Ground-state energy of soft matter in the plane with the double-Gaussian potential exp(−3r²) − 0.25 exp(−9r²)

Identical classical particles lie in the plane at mean density 1, with the pair energy v(r) = exp(−3r²) − 0.25 exp(−9r²). They may coincide. Bound e₀, the infimum of the energy per particle e over all periodic configurations, with any cell and any number of particles in it.

Bounds are rounded outwards (lower ones down, upper ones up). Unless stated otherwise, gaps come from the printed bounds, and shares of the gap are rounded so that they add up.

Poisson summation gives, for any smooth and rapidly falling radial h,
e = [ĥ(0) − h(0)]/2 + ½ Σ n (v − h)(r) + ½ Σ m ĥ(k),
where n is the mean number of partners at distance r, m ≥ 0 is the Bragg intensity at |k| > 0 (1 for each reciprocal vector of a lattice), and transforms use exp(−2πik·x). The first term is Cohn and Kumar's bound if h ≤ v and ĥ ≥ 0. Numerically v̂(0) = 0.9599, and v̂ dips to −0.0097 at k = 1.28, so h = v isn't allowed. The triangular crystal has its first Bragg shell at 1.075, and putting that at the dip would take (1.075/1.28)² = 0.71 particles per site.

The best trial crystal from a wider scan, and four of its rivals, with each pair on a site costing v(0) = 0.75. Both v and e use the unrounded r, and e covers all shells, with the tail bounded.
crystal | per site | first three r (n) on other sites | v(r) | e, at most
triangular | 1 | 1.075 (6), 1.861 (6), 2.149 (6) | 0.0313, 3.07×10⁻⁵, 9.60×10⁻⁷ | 0.09397522173
square | 1 | 1 (4), 1.414 (4), 2 (4) | 0.0498, 0.00248, 6.14×10⁻⁶ | 0.1045
kagome | 1 | 0.931 (4), 1.612 (4), 1.861 (6) | 0.0743, 0.000412, 3.07×10⁻⁵ | 0.1496
triangular | 2 | 1.52 (12), 2.632 (12), 3.039 (12) | 0.000980, 9.4×10⁻¹⁰, <10⁻¹² | 0.381
square | 2 | 1.414 (8), 2 (8), 2.828 (8) | 0.00248, 6.14×10⁻⁶, 3.8×10⁻¹¹ | 0.385

A certificate of degree 3. With x = πr² and y = πk², the transform takes x, x², x³ times e⁻ˣ to 1 − y, 2 − 4y + y², 6 − 18y + 9y² − y³ times e⁻ʸ. So
h = (0.467 + 0.13x + 0.0725x² − 0.015x³) e⁻ˣ has
ĥ = (0.652 − 0.15y − 0.0625y² + 0.015y³) e⁻ʸ.
Interval arithmetic proves h ≤ v and ĥ ≥ 0. It's nearly tight at r = 1.08 (v = 0.03021, h = 0.03020) and k = 1.08 (ĥ = 3.0×10⁻⁵). With ĥ(0) = 0.65200 it gives e₀ ≥ 0.0925.

Higher degrees, verified in the same way, with the best of five widths. Gaps are relative to the upper bound. The shells (uncertified) are the first with a weight over 0.001 in the relaxed optimum, the cheapest n, m ≥ 0 that obey Poisson's formula to that degree. No configuration need have them.
degree | x/πr² | r (n) | k (m) | lower bound | gap | seconds (for that width)
3 | 1 | 1.083 (6.26) | 1.083 (6.26) | 0.09262 | 1.4% | 0.04
7 | 1 | 1.075 (6.03), 1.92 (9.31) | 1.076 (6.03), 1.92 (9.31) | 0.093844 | 0.14% | 0.08
15 | 1 | 1.075 (6), 1.862 (6.07), 2.153 (5.97) | 1.075 (6), 1.862 (6.07) | 0.09397336 | 0.0020% | 0.1
27 | 1 | 1.075 (6), 1.861 (6), 2.149 (6) | 1.075 (6), 1.861 (6) | 0.09397522146 | 2.9×10⁻⁷% | 0.4
So 0.09397522146 ≤ e₀ ≤ 0.09397522173.

The gap, from unrounded values, shell by shell in the best trial state:
shell | n or m | share of gap
r = 1.075 | 6 | 2.7%
r = 1.861 | 6 | 4.7%
r = 2.149 | 6 | 4.4%
k = 1.075 | 6 | 2.4%
k = 1.861 | 6 | 4.7%
k = 2.149 | 6 | 4.3%
Farther shells supply 76.8%.

The last h also proves e₀ ≥ 0.326048997396ρ − 0.232073775936 at every density ρ.